A biaxial molecular magnet of spin 10 in a field along its hard axis: bounds from sums of squares

A giant spin has the anisotropy D S_z² + E′(S_x² − S_y²), with D = −1 and E′ = 0.2, so that z is its easy axis and x its hard one. The Zeeman field is (50, 0, 0). On the 21 states of S = 10, with [S_x, S_y] = iS_z,
H = 0.2 S_x² − 0.2 S_y² − S_z² − 50 S_x.
Bound the lowest eigenvalue E.

Bounds are rounded outwards (lower ones down, upper ones up). Gaps and percentages come from the printed numbers, unless stated otherwise.

A coherent state along the unit vector n has ⟨S_x²⟩ = 95 n_x² + 5, so ⟨H⟩ = 19 n_x² − 19 n_y² − 95 n_z² − 500 n_x − 5. At n = (1, 0, 0), E ≤ −486.000. At the unrounded minimum the curvatures of ⟨H⟩/S are 27.20 and 42.40, so harmonic fluctuations would lower its −486.0000 by (√42.40 − √27.20)²/4, to −486.4200 (uncertified). With m the projection on the unrounded best n, the states m = 9 and 8 lie 34.8 and 71.2 above m = 10, and |⟨10|H|8⟩| ≈ 5.51. Mixing m ≥ 8 gives E ≤ −486.4244 and m ≥ 6 gives E ≤ −486.4303.

Berezin–Lieb. H is an integral over coherent-state projectors, which resolve the identity, of a function found by S_x → 11 n_x and S_x² → 11·11.5 n_x² − 5.5. So E is at least that function's minimum on the sphere. The function is 25.3 n_x² − 25.3 n_y² − 126.5 n_z² − 550 n_x + 5.5. Adding 249.205 (n² − 1) and completing squares, E ≥ 5.5 − 249.205 − 275²/274.505 ≥ −519.201.

Real squares. Adding 2.18 times the Casimir S_x² + S_y² + S_z² = 110 gives H + 239.8 = 2.38 S_x² + 1.98 S_y² + 1.18 S_z² − 50 S_x. Completing each square, E ≥ −239.8 − 25²/2.38 ≥ −502.406. Equality would need the sharp values S_x ≈ 10.5, S_y = 0 and S_z = 0, against ΔS_y ΔS_z ≥ |⟨S_x⟩|/2 ≈ 5.25.

Complex squares are positive too, and bring in the commutators:
A = 2.43 S_x − 24.21, A†A = 5.9049 S_x² − 117.6606 S_x + 586.1241,
B = 1.23 S_z − 1.58 iS_y, B†B = 2.4964 S_y² + 1.5129 S_z² − 1.9434 S_x.
With 2.23 times the Casimir,
H + 245.3 = 2.43 S_x² + 2.03 S_y² + 1.23 S_z² − 50 S_x = A†A/2.43 + B†B/1.23 + r S_y² − 24.21²/2.43,
where r = 2.03 − 1.58²/1.23 ≈ 0.00041 > 0. So E ≥ −245.3 − 24.21²/2.43 ≥ −486.504.

Diagonalization gives E ≤ −486.430364, which is about 0.430 below the best coherent state's −486.0000. Gaps are shares of that 0.430. The ground state's unrounded moments give ⟨A†A/2.43⟩ ≈ 0.062, ⟨B†B/1.23⟩ ≈ 0.0098 and ⟨r S_y²⟩ ≈ 0.0016. The harmonic estimate is too high by 2.4%. The best sums of squares of polynomials of degree d in the spin give these bounds, beside the (uncertified) moments of their dual solutions. Each row has its own certificate, which isn't printed, so d = 1 can beat the rounded squares above.
d | operators | E ≥ | gap | ⟨S_x²⟩ | ⟨S_y²⟩ | ⟨S_z²⟩ | ⟨S_x⟩ | time
1 | 4 | −486.500580 | 16% | 99.70 | 3.88 | 6.42 | 9.98 | 20 ms
2 | 9 | −486.430365 | 0.00023% | 99.78 | 4.03 | 6.19 | 9.99 | 50 ms
exact | – | −486.430365 | – | 99.78 | 4.03 | 6.19 | 9.99 | –

For other spins, with the linear terms multiplied by S/10, the energy, that scale and each method's gap are below. The row S = 10 uses the figures above, and the others unrounded ones.
S | E ≤ | scale | Berezin–Lieb | real squares | d = 1 | d = 2
5/2 | −31.579 | 0.0791 | 9630% | 4608% | 80% | ≤0.01%
5 | −123.194 | 0.194 | 8239% | 3982% | 35% | ≤0.01%
10 | −486.430 | 0.430 | 7621% | 3715% | 16% | 0.00023%
20 | −1932.906 | 0.906 | 7316% | 3585% | 7.9% | ≤0.01%
40 | −7705.860 | 1.86 | 7169% | 3523% | 3.9% | ≤0.01%